Barta's bound for the XXZ model on a 10-site fragment of the face-centred cubic lattice

For 10 spins 1/2, H = Σ (−SᵢˣSⱼˣ − SᵢʸSⱼʸ + 2 SᵢᶻSⱼᶻ) over 13 bonds: 1–3, 1–4, 2–3, 2–5, 3–4, 3–5, 3–6, 6–7, 7–8, 7–9, 7–10, 8–9, 8–10. Bound the lowest energy E with total Sᶻ = 0, and the step from E to the lowest energy with Sᶻ = 1.

Bounds are rounded outwards (lower ones down, upper ones up) unless marked “about”, and the stars' minima are rounded down. Errors and the step's range come from the printed bounds.

Every exchange element is −1/2, though the graph has odd loops, so E ≥ min Hψ/ψ for any ψ > 0 on the 252 configurations with 5 spins down. If a counts antiparallel bonds, ψ = 1 has Hψ/ψ = 6.5 − 1.5a. As a is at most 10 and averages 13×2×5×5/(10×9) = 65/9, −8.5 ≤ E ≤ −4.333.

Take ψ = tᵃ with t = 1.56. Exchanging an antiparallel bond's spins adds −½t^(the change in a) to the diagonal energy. The worst configuration at each a:
a | configurations | down spins of the worst | Hψ/ψ
10 | 8 | {1,2,3,7,8} | −3.5 − ½(2 + 5t⁻¹ + 3t⁻²) ≥ −6.719
9 | 40 | {1,2,6,7,8} | −2.5 − ½(t + 4 + 4t⁻¹) ≥ −6.563
8 | 78 | {1,2,6,7,9} | −1.5 − ½(t² + 3t + 2 + 2t⁻¹) ≥ −6.698
7 | 62 | {1,3,6,7,9} | −0.5 − ½(t² + 4t + 1 + t⁻¹) ≥ −5.658
6 | 26 | {1,3,4,6,8} | 0.5 − ½(2t³ + t² + 3t⁻¹) ≥ −5.475
5 | 28 | {1,3,4,6,9} | 1.5 − ½(2t³ + t² + t + 1) ≥ −4.794
3 | 8 | {1,2,3,4,6} | 3.5 − ½(t⁴ + t³ + 1) ≥ −1.860
1 | 2 | {1…5} | 5.5 − ½(t⁵) ≥ 0.880
So E ≥ −6.719. Raising t worsens the row a = 8, and lowering it a = 10. Numerically, those values of a hold 20% and 35% of the true state's weight.

For comparison, a star of d bonds with Sᶻ = m has its lowest level at −Δ/4 − ½√((d+1)²/4 + (Δ² − 1)m²) if |m| ≤ (d − 1)/2, where Δ = 2 is the zz coupling. Its polarized states, at Δd/4, lie higher. H is half the sum of the stars of 2, 3, 4 and 5 bonds around every site, with the minima −0.5 − ½√(1.5² + 3×0.5²), −0.5 − ½√(2² + 3×1²), −0.5 − ½√(2.5² + 3×1.5²) and −0.5 − ½√(3² + 3×2²), so E ≥ ½(−7×1.367 − 1.823 − 2.303 − 2.792) = −8.2435.

The eigenvector certifies −6.30248 ≤ E ≤ −6.30247. Barta's and Rayleigh's bounds, each optimized, with parameters counted after symmetry and errors relative to that upper end:
  tᵃ (1 parameter): −6.711 (6.5%) and −6.063 (3.8%)
  a factor per bond (7 parameters): −6.480 (2.8%) and −6.201 (1.6%)
  + pairs at distance 2 (11 parameters): −6.364 (0.98%) and −6.30186 (0.0097%)
  + all pairs (12 parameters): −6.357 (0.87%) and −6.30207 (0.0063%)
Rayleigh's best t is about 2.028, and at its unrounded value Barta's bound is about −11.7.

With 4 spins down, such functions give [−5.945, −5.8817]. So by them alone the step lies between −5.945 + 6.30207 = 0.35707 and −5.8817 + 6.357 = 0.4753. That sector's eigenvector certifies [−5.88422, −5.88421], and the two eigenvectors narrow the difference to [0.41825, 0.41827].